One electron on the bare nuclei of C₅H₇F₃ (SMILES FC(F)(F)C1CCC1)

The 15 nuclei of C₅H₇F₃ are fixed by this idealized Z-matrix, in bohr and degrees:
F1
C2 F1 2.55
F3 C2 2.55 F1 108.1
F4 C2 2.55 F1 108.1 F3 117
C5 C2 2.84 F1 111.6 F3 −122
C6 C5 2.93 C2 117 F1 −50
C7 C6 2.92 C5 87.3 C2 144
C8 C7 2.92 C6 87.4 C5 −25
H9 C5 2.08 C2 110.6 F1 180
H10 C6 2.07 C5 115.7 C2 −99
H11 C6 2.07 C5 114.7 C2 29
H12 C7 2.06 C6 115.8 C5 −143
H13 C7 2.07 C6 113.7 C5 90
H14 C8 2.07 C5 115.7 C2 99
H15 C8 2.07 C5 114.7 C2 −29
One nonrelativistic electron in ℝ³ has H = −½Δ − Σ Zᵢ/rᵢ in atomic units. We enclose the deepest levels of this ion, C₅H₇F₃⁶³⁺.

Bounds are rounded outwards (lower ones down, upper ones up). Percentages come from the printed numbers.

Near a nucleus Z, the other 14 attract by Φ + U₁ + U₂ + …, where the multipole Uₗ has the angular mean square (Mₗrˡ)²/(2l+1), so M₁ is the field. Its 1s level should be near e = −Z²/2 − Φ. Distances are shown rounded, but all sums use them unrounded.
F1: Φ = 6/2.55 + 2×9/4.13 + 6/4.46 + 6/5.53 + 6/7.15 + 6/5.56 + 1/6.24 + 1/7.06 + 1/4.89 + 1/8.11 + 1/8.85 + 1/7.10 + 1/4.93 ≈ 12.147, so e ≈ −52.647. The fields, 0.92 from C2, 0.53 from F3, 0.53 from F4, 0.30 from C5 and 10 more, combine to M₁ = 2.35; M₂ = 0.495 and M₃ = 0.145.
F3: Φ = 2×9/4.13 + 6/2.55 + 6/4.44 + 6/7.11 + 6/8.16 + 6/5.83 + 1/4.98 + 1/8.35 + 1/7.63 + 1/9.73 + 1/9.17 + 1/6.26 + 1/6.07 ≈ 11.660, so e ≈ −52.160. The fields, 0.92 from C2, 0.53 from F1, 0.53 from F4, 0.30 from C5 and 10 more, combine to M₁ = 2.39; M₂ = 0.533 and M₃ = 0.149.
F4: Φ = 2×9/4.13 + 6/2.55 + 6/4.42 + 6/5.80 + 6/8.14 + 6/7.10 + 1/4.96 + 1/6.23 + 1/6.06 + 1/9.71 + 1/9.14 + 1/8.34 + 1/7.64 ≈ 11.676, so e ≈ −52.176. The fields, 0.92 from C2, 0.53 from F1, 0.53 from F3, 0.31 from C5 and 10 more, combine to M₁ = 2.39; M₂ = 0.532 and M₃ = 0.149.

Cutting space into disjoint balls and their exterior, with Neumann conditions, lowers every level. For a nucleus alone in a ball of radius d, the slopes of hydrogen's regular s and p solutions at Zd give floors, in units of Z²: F (d = 1) has its first two levels above −0.501×81 and −0.149×81; C (d = 0.7) has no level under −0.522×36; H (d = 0.5) has no level under −3.056. In C2's ball the others attract by at most Σ Z/(distance − 0.7) ≈ 3×9/1.85 + 6/2.14 + 6/4.22 + 6/5.90 + 6/4.23 + 1/3.37 + 1/5.43 + 1/4.54 + 1/7.41 + 1/7.13 + 1/5.44 + 1/4.56, which rounds up to 22.7. The exterior's potential is harmonic, so it is lowest on some ball's surface. For each ball, here are that attraction, the floors under its first two levels, and the floor under the potential on its surface.
ball | others | first | second | surface
F1 | 16.3 | −56.9 | −28.4 | −25.3
C2 | 22.7 | −41.5 | – | −31.3
F3 | 15.6 | −56.2 | −27.7 | −24.6
F4 | 15.7 | −56.3 | −27.8 | −24.7
C5 | 19.5 | −38.3 | – | −28.1
C6, C8 | 16.4 | −35.2 | – | −25.0
C7 | 14.9 | −33.7 | – | −23.5
H9 (the worst H) | 17.0 | −20.1 | – | −19.0
So at most 3 levels lie under ρ = −41.5, set by C2's first level, and the ground energy is at least −56.9, against −2048 for the united atom. The balls tried give no ρ a full hartree above the 1s levels of C, so those aren't enclosed.

With that count, Temple's lower bound lies about σ²/(−41.5 − e) under the energy of a trial function with variance σ². A plain 1s has σ² ≈ M₁²/Z² + 9M₂²/2Z⁴ + 45M₃²/Z⁶. The factor 1 + Σ Uₗ(1/(lZ²) + r/((l+1)Z)), over l ≤ L, cancels those multipoles and gains about 9M₁²/4Z⁴ + 15M₂²/2Z⁶ + 525M₃²/8Z⁸.
F1: σ² ≈ 2.35²/81 + 0.495²/1458 + 0.145²/11810 ≈ 0.068, and with every remainder bounded it is at most 0.069, costing 0.069/11.1 = 0.0062. Polarizing gains 0.0019 + 3.5×10⁻⁶ + 3.2×10⁻⁸, and leaves σ² ≤ 0.00028, 3.0×10⁻⁵, 2.7×10⁻⁵ for L = 1, 2, 3.
F3: σ² ≈ 2.39²/81 + 0.533²/1458 + 0.149²/11810 ≈ 0.071, and with every remainder bounded it is at most 0.071, costing 0.071/10.7 = 0.0066. Polarizing gains 0.0020 + 4.0×10⁻⁶ + 3.4×10⁻⁸, and leaves σ² ≤ 0.00032, 3.2×10⁻⁵, 2.9×10⁻⁵ for L = 1, 2, 3.
F4: σ² ≈ 2.39²/81 + 0.532²/1458 + 0.149²/11810 ≈ 0.071, and with every remainder bounded it is at most 0.071, costing 0.071/10.7 = 0.0066. Polarizing gains 0.0020 + 4.0×10⁻⁶ + 3.4×10⁻⁸, and leaves σ² ≤ 0.00032, 3.2×10⁻⁵, 2.9×10⁻⁵ for L = 1, 2, 3.

Lehmann's method treats the 3 functions together: if (H−λ)(H−ρ) is negative on the span of m of them, m levels lie between λ and ρ. Terms between sites are bounded by Cauchy–Schwarz. This and Ritz's upper bounds take 0.4 s of interval arithmetic. The table has each level's enclosure without polarization, its widths before rounding as L grows, and the best enclosure.
level | near | L=0 | widths at L=1, 2, 3 | best | width/Φ
1 | F1 | [−52.6535, −52.6473] | 2×10⁻⁵, 2×10⁻⁶, 2×10⁻⁶ | [−52.649246, −52.649243] | 2×10⁻⁵%
2 | F4 | [−52.1823, −52.1756] | 3×10⁻⁵, 3×10⁻⁶, 2×10⁻⁶ | [−52.177635, −52.177632] | 3×10⁻⁵%
3 | F3 | [−52.1662, −52.1595] | 3×10⁻⁵, 3×10⁻⁶, 2×10⁻⁶ | [−52.161512, −52.161509] | 3×10⁻⁵%

Only the rounding of the Z-matrix makes Φ differ within {F3, F4}, which symmetry would make equivalent. The F levels spread over at least 0.487, from F1 up to F3. To more digits F4's e is in [−52.1756691, −52.1756690], so level 2 lies between 0.00196 and 0.00197 below it. The balls' −56.9 was 8.1% too low.